A wire network of seven cells at flux 1/10 per square

· 1 2 · · ·
· 3 2 4 4 ·
5 2 2 4 6 7

Equal digits mark the unit squares of one cell, and thin wires follow the cells' outlines. With f = 1/10 flux quanta per square, bound the lowest eigenvalue λ of (−i d/ds − a)², where a is the vector potential along a wire and junctions are Kirchhoff. In a superconductor, λ sets the Little–Parks shift of Tc.

Bounds are rounded outwards (lower ones down, upper ones up). Percentages come from the printed bounds.

From the picture's lower left corner, the junctions are at A(2, 3), B(1, 2), C(2, 2), D(3, 2), E(1, 1), F(5, 1), G(1, 0), H(3, 0), I(4, 0), J(5, 0). A ring of length P whose flux is δ from an integer costs at least (2πδ/P)². Share out each wire's kinetic energy among rings:

cells enclosed | wires | P | flux | level | share | share×level ≥
1 | AB AC BC | 4 | 1/10 | π²/400 | 1/5 | 0.0049
3 | BC BE CE | 4 | 1/10 | π²/400 | 1/5 | 0.0049
4 | DF DH FI HI | 8 | 3/10 | 9π²/1600 | 1/10 | 0.0055
5 | EG EG′ | 4 | 1/10 | π²/400 | 7/10 | 0.0172
7 | FJ FJ′ | 4 | 1/10 | π²/400 | 3/10 | 0.0074
1, 2 | AB AD BC CE DH EG GH | 12 | 1/2 | π²/144 | 1/5 | 0.0137
1, 3 | AB AC BE CE | 6 | 1/5 | π²/225 | 2/5 | 0.0175
2, 3 | AC AD BC BE DH EG GH | 10 | 1/2 | π²/100 | 1/10 | 0.0098
2, 5 | AC AD CE DH EG′ GH | 12 | 1/2 | π²/144 | 1/5 | 0.0137
4, 6 | DF DH FJ HI IJ | 8 | 2/5 | π²/100 | 3/10 | 0.0296
6, 7 | FI FJ′ IJ | 6 | 1/5 | π²/225 | 7/10 | 0.0307
2, 3, 5 | AC AD BC BE DH EG′ GH | 12 | 3/5 | π²/225 | 1/10 | 0.0043

No wire's shares may exceed 1 in all, and each wire collects share×level from every ring through it. The phase θ is for later.

wire | cells beside it | ℓ | θ = 2πf∫x dy | share used | cost per probability
AB | 1 | 2 | −π/5 | 4/5 | 0.0049 + 0.0137 + 0.0175 = 0.0361
AC | 1, 2 | 1 | −2π/5 | 1 | 0.0049 + 0.0175 + 0.0098 + 0.0137 + 0.0043 = 0.0502
AD | 2 | 2 | −3π/5 | 3/5 | 0.0137 + 0.0098 + 0.0137 + 0.0043 = 0.0415
BC | 1, 3 | 1 | 0 | 4/5 | 0.0049 + 0.0049 + 0.0137 + 0.0098 + 0.0043 = 0.0376
BE | 3 | 1 | −π/5 | 4/5 | 0.0049 + 0.0175 + 0.0098 + 0.0043 = 0.0365
CE | 2, 3 | 2 | −2π/5 | 1 | 0.0049 + 0.0137 + 0.0175 + 0.0137 = 0.0498
DF | 4 | 3 | −π | 2/5 | 0.0055 + 0.0296 = 0.0351
DH | 2, 4 | 2 | −6π/5 | 1 | 0.0055 + 0.0137 + 0.0098 + 0.0137 + 0.0296 + 0.0043 = 0.0766
EG | 2, 5 | 1 | −π/5 | 1 | 0.0172 + 0.0137 + 0.0098 = 0.0407
EG′ | 5 | 3 | 0 | 1 | 0.0172 + 0.0137 + 0.0043 = 0.0352
FI | 4, 6 | 2 | −4π/5 | 4/5 | 0.0055 + 0.0307 = 0.0362
FJ | 6, 7 | 1 | −π | 3/5 | 0.0074 + 0.0296 = 0.0370
FJ′ | 7 | 3 | −6π/5 | 1 | 0.0074 + 0.0307 = 0.0381
GH | 2 | 2 | 0 | 3/5 | 0.0137 + 0.0098 + 0.0137 + 0.0043 = 0.0415
HI | 4 | 1 | 0 | 2/5 | 0.0055 + 0.0296 = 0.0351
IJ | 6 | 1 | 0 | 1 | 0.0296 + 0.0307 = 0.0603

The cheapest wire bounds the whole, so λ ≥ 0.0351, set by DF and HI. From above, London's trial state has constant modulus. If its phase winds (0, 1, 0, 0, 0, 0, 0) times around the cells, its loop currents 2πj obey Kirchhoff's equations, with lengths as resistances and winding − flux as the source:

4j₁ − j₂ − j₃ = −1/10
−j₁ + 10j₂ − 2j₃ − 2j₄ − j₅ = 1 − 2/5
−j₁ − 2j₂ + 4j₃ = −1/10
−2j₂ + 8j₄ − 2j₆ = −3/10
−j₂ + 4j₅ = −1/10
−2j₄ + 4j₆ − j₇ = −1/10
−j₆ + 4j₇ = −1/10

Thus j ≈ (−0.0138310, 0.0487557, −0.0040799, −0.0388205, −0.0128111, −0.0540376, −0.0385094), and Σj×(right side) ≈ 0.053226. Times 4π², over the total length 28, this gives λ ≤ 0.07505. The windings (0, 0, 0, 0, 0, 0, 0) give the next-lowest value, 0.1238.

Solving on each wire gives an exact count. The levels below k² number Σ⌊kℓ/π⌋ plus the negative pivots of the Hermitian matrix with diagonal Σ cot kℓ and off-diagonals −Σexp(iθ)/sin kℓ.

Here every kℓ is below π, so only the pivots count.

k | pivots, A to J | count
0.254 | 7.44, 8.93, 4.67, 3.63, 4.94, 7.11, 1.13, 4.79, 5.55, 0.0050 | 0
0.2541 | 7.44, 8.93, 4.67, 3.63, 4.94, 7.10, 1.13, 4.79, 5.54, −0.0014 | 1

The count gives 0.064516 ≤ λ ≤ 0.064567. The rings reach 54% of that upper bound, and London's exceeds it by 16%.

The three methods at this and other fields:

flux f | rings' bound, best shares | λ | London's bound | windings
1/20 | 0.0151 | 0.0304 to 0.0305 | 0.0310 | (0, 0, 0, 0, 0, 0, 0)
1/10 | 0.0361 | 0.064516 to 0.064567 | 0.0751 | (0, 1, 0, 0, 0, 0, 0)
1/5 | 0.0402 | 0.0965 to 0.0966 | 0.104 | (0, 1, 0, 1, 0, 0, 0)
3/10 | 0.0618 | 0.152 to 0.153 | 0.233 | (0, 2, 0, 1, 0, 0, 0)
2/5 | 0.0501 | 0.187 to 0.188 | 0.360 | (0, 2, 0, 1, 0, 1, 0)
1/2 | 0.0784 | 0.194 to 0.195 | 0.390 | (0, 2, 1, 2, 0, 0, 1)